Weighted Anderson clusters for the spin-½ Heisenberg meta-phenylene chain

Each cell n ∈ ℤ has spins aₙ, bₙ, cₙ, dₙ, fₙ and gₙ of length ½ (ħ = 1), and

H = Σₙ [aₙ·bₙ + bₙ·cₙ + cₙ·fₙ + fₙ·gₙ + aₙ·dₙ + dₙ·gₙ + gₙ·aₙ₊₁].

Bound the ground-state energy per cell, e, by sharing each coupling among its copies in a finite cluster, equally and then optimally.

Gaps and percentage ranges come from the printed, rounded bounds, and the ranges are rounded outwards (lower ends down, upper ends up).

If the translates of K add up to H, then e is at least K's lowest level. All bounds are verified and rounded outwards. On the consecutive sites a₁, b₁, c₁, d₁, f₁, g₁, a₂ (written a₁…a₂), equal shares give

K = a₁·b₁ + b₁·c₁ + c₁·f₁ + f₁·g₁ + a₁·d₁ + d₁·g₁ + g₁·a₂.

The sectors of K begin at −3.045 for total spin ½ (14 multiplets), −2.183 for 3/2 (14), −0.457 for 5/2 (6) and 1.75 for 7/2 (1). So e ≥ −3.045.

On g₁…c₃, equal shares give

K = (1/2) (a₂·b₂ + a₃·b₃ + b₂·c₂ + b₃·c₃ + g₁·a₂ + g₂·a₃) + c₂·f₂ + f₂·g₂ + a₂·d₂ + d₂·g₂.

The lowest sectors of K begin at −2.912 for total spin 0 (42 multiplets), −2.9961 for 1 (90), −2.403 for 2 (75) and −1.601 for 3 (35). So e ≥ −2.997.

The lowest multiplet has ⟨a₂·b₂⟩ = −0.36 and ⟨a₃·b₃⟩ = −0.42; ⟨b₂·c₂⟩ = −0.40 and ⟨b₃·c₃⟩ = −0.56; ⟨g₁·a₂⟩ = −0.35 and ⟨g₂·a₃⟩ = −0.26. To first order, moving part of a positive coupling to a copy with a higher mean raises the level. Optimizing and rounding gives

K = 0.97 a₂·b₂ + 0.03 a₃·b₃ + 0.98 b₂·c₂ + 0.02 b₃·c₃ + c₂·f₂ + f₂·g₂ + a₂·d₂ + d₂·g₂ + 0.49 g₁·a₂ + 0.51 g₂·a₃.

The lowest sectors of K begin at −2.924 for total spin 0, −2.9353 for 1, −2.903 for 2 and −2.058 for 3. So e ≥ −2.936.

Matrix-product states of bond dimension χ give e ≤ −2.469 (χ = 2), −2.850 (χ = 4), −2.904 (χ = 8), −2.905 (χ = 16) and −2.906 (χ = 32 to 48). For 13 of the 35 clusters tried, picked by their results, the table has the lower bound with equal shares, that level's total spin, and the bound with optimized shares. A gap is the distance to −2.906 as a fraction of |e| ≈ 2.906.

cluster | spins | states | equal shares | total spin | gap | optimized | gap | time
a₁…a₂ | 7 | 128 | −3.045 | ½ | 4.8% | −3.045 | 4.8% | 0.02 s
g₁…a₃ | 8 | 256 | −2.937 | 1 | 1.1% | −2.937 | 1.1% | 0.01 s
a₁…c₂ | 9 | 512 | −3.086 | ½ | 6.2% | −3.038 | 4.5% | 0.04 s
b₁…d₂ | 9 | 512 | −3.080 | ½ | 6.0% | −3.033 | 4.4% | 0.04 s
c₁…f₂ | 9 | 512 | −3.080 | ½ | 6.0% | −3.033 | 4.4% | 0.04 s
d₁…g₂ | 9 | 512 | −2.985 | ½ | 2.7% | −2.985 | 2.7% | 0.04 s
f₁…a₃ | 9 | 512 | −3.092 | ½ | 6.4% | −2.937 | 1.1% | 0.05 s
g₁…b₃ | 9 | 512 | −3.092 | ½ | 6.4% | −2.937 | 1.1% | 0.05 s
g₁…c₃ | 10 | 1024 | −2.997 | 1 | 3.1% | −2.936 | 1.0% | 0.07 s
c₁…a₃ | 11 | 2048 | −3.093 | ½ | 6.4% | −2.933 | 0.93% | 0.1 s
b₁…a₃ | 12 | 4096 | −3.022 | 0 | 4.0% | −2.932 | 0.89% | 0.2 s
a₁…a₃ | 13 | 8192 | −2.977 | ½ | 2.4% | −2.919 | 0.45% | 0.4 s
g₁…a₄ | 14 | 16384 | −2.941 | 0 | 1.2% | −2.918 | 0.41% | 1 s

So −2.918 ≤ e ≤ −2.906. The lower bound comes from the row g₁…a₄, whose shares are listed below. The cluster a₁…c₂, which cuts g₀·a₁ on the left and c₂·f₂, a₂·d₂ on the right, leaves an optimized gap of 0.132, which is 4.3 times the 0.031 of f₁…a₃, which cuts c₁·f₁, d₁·g₁ on the left and a₃·b₃, a₃·d₃ on the right. On c₁…a₃ optimizing gains 0.160. With the rest kept equal, reweighting cₙ·fₙ alone recovers 54% of the unrounded gain; fₙ·gₙ alone, 10%; dₙ·gₙ alone, 63%; gₙ·aₙ₊₁ alone, 26% (separate gains need not add up).

On g₁…a₄, the rounded shares below, listed from left to right, prove e ≥ −2.918. At the optimum, some state of the lowest level gives all copies of a term one mean. The means are uncertified.

term | copies' means at equal shares | new shares | common mean at the optimum | trial state
aₙ·bₙ | −0.40, −0.44 | 0.27, 0.73 | −0.424 | −0.431
bₙ·cₙ | −0.48, −0.45 | 0.41, 0.59 | −0.469 | −0.469
cₙ·fₙ | −0.45, −0.48 | 0.59, 0.41 | −0.469 | −0.469
fₙ·gₙ | −0.44, −0.40 | 0.73, 0.27 | −0.424 | −0.431
aₙ·dₙ | −0.41, −0.47 | 0.36, 0.64 | −0.442 | −0.442
dₙ·gₙ | −0.47, −0.41 | 0.64, 0.36 | −0.442 | −0.442
gₙ·aₙ₊₁ | −0.35, −0.17, −0.35 | 0.14, 0.72, 0.14 | −0.249 | −0.221

The classical energy is −1.75, so fluctuations deepen it by 66.0 to 66.8%. Linear spin-wave theory gives −2.7600, above [−2.918, −2.906].

With coupling J on gₙ·aₙ₊₁, the cluster g₁…c₃ has these rounded best shares. The upper bounds use χ ≤ 16.

J | equal-share bound | shares of aₙ·bₙ | bₙ·cₙ | gₙ·aₙ₊₁ | e ≥ | e ≤
0.25 | −2.855 | 1, 0 | 1, 0 | 0.125, 0.125 | −2.8103 | −2.8083
0.5 | −2.882 | 1, 0 | 1, 0 | 0.25, 0.25 | −2.8344 | −2.8264
1.5 | −3.178 | 1, 0 | 1, 0 | 0.75, 0.75 | −3.104 | −3.048
2 | −3.408 | 1, 0 | 1, 0 | 1, 1 | −3.322 | −3.248